Proving the ground-state spin of a complete bipartite graph of 2 and 5 sites as a site energy varies

The seven sites have one orbital each, and the 10 bonds are 2–3, 1–3, 1–4, 1–5, 1–6, 1–7, 2–4, 2–5, 2–6 and 2–7. The Hamiltonian is H = −t Σ hᵢⱼ + U Σ nᵢ↑nᵢ↓, where hᵢⱼ = Σσ (c†ᵢσ cⱼσ + h.c.) hops along a bond. Here t = 1 and U = 6, so energies are in units of t.

Let H(λ) be this Hamiltonian with the energy of sites 1 and 2 raised by λ. E(S) is the finite model's lowest energy with seven electrons and total spin S. Which spin is lowest at each point of 3 ≤ λ ≤ 6?

Lower bounds are rounded down, intervals where the spin is proved are rounded inwards, and those that contain a crossing outwards. Percentages come from the printed intervals.

Values on a grid prove nothing in between, but each E is a minimum of functions linear in λ, and so is concave. It therefore lies above the chord through any two lower bounds, between their points, and below the straight line ⟨H(λ)⟩ of any one trial state, whose slope is that state's occupation of the shifted sites. The lower bounds below come from verified Cholesky factorizations (the numbers of multiplets are 784 for S = 1/2 and 392 for S = 3/2; 0.7 s in all), and the lines from the lowest state at each point, rounded upwards.

λ | E(1/2) ≥ | line above E(1/2) | E(3/2) ≥ | line above E(3/2) | other spins ≥
3 | 3.0019 | −2.4087 + 1.8036λ | 2.6290 | −2.7932 + 1.8075λ | 3.1446
4.6 | 5.5935 | 0.7537 + 1.0522λ | 5.4266 | −2.3348 + 1.6873λ | 5.8952
4.855 | 5.8550 | 1.0048 + 0.9991λ | 5.8543 | −2.2389 + 1.667λ | 6.3131
5 | 5.9977 | 1.1475 + 0.9701λ | 6.0951 | −2.1816 + 1.6554λ | 6.5482
6 | 6.8761 | 2.1176 + 0.7932λ | 6.9942 | 2.473 + 0.7536λ | 8.1186

The lines above E(3/2) from λ = 3 and 4.6 meet at λ ≈ 3.81364, at a height of 4.1000. The nearest rival chord, under E(1/2), is at 4.3198 there and clears both ends too, so S = 3/2 on that whole interval. Between λ = 4.6 and 4.855, the chord under E(1/2) minus the line −2.3348 + 1.6873λ above E(3/2) goes from 0.16672 to −0.0020415, which gives S = 3/2 from 4.6 up to 4.851. Between λ = 5 and 4.855, the chord under E(3/2) minus the line 1.1475 + 0.9701λ above E(1/2) goes from 0.0971 to −0.0030355, which gives S = 1/2 from 5 down to 4.860. The points were chosen one at a time, each near the middle of a long stretch that was still open. Using every interval's chords and the lines from its two ends, they decide this much:

point added | proved | share of the range left open
3 and 6 | S = 3/2 on (3, 3.72); S = 1/2 on (5.83, 6) | 70%
5 | S = 3/2 on (3, 4.37); S = 1/2 on (4.88, 6) | 17%
4.6 | S = 3/2 on (3, 4.848); S = 1/2 on (4.862, 6) | 0.47%
4.855 | S = 3/2 on (3, 4.8559); S = 1/2 on (4.8568, 6) | 0.030%

The quartet and the doublet cross somewhere in 4.8559 ≤ λ ≤ 4.8568. At λ = 4.855 their lines' slopes are 1.667 and 0.9991, so raising λ favours the doublet.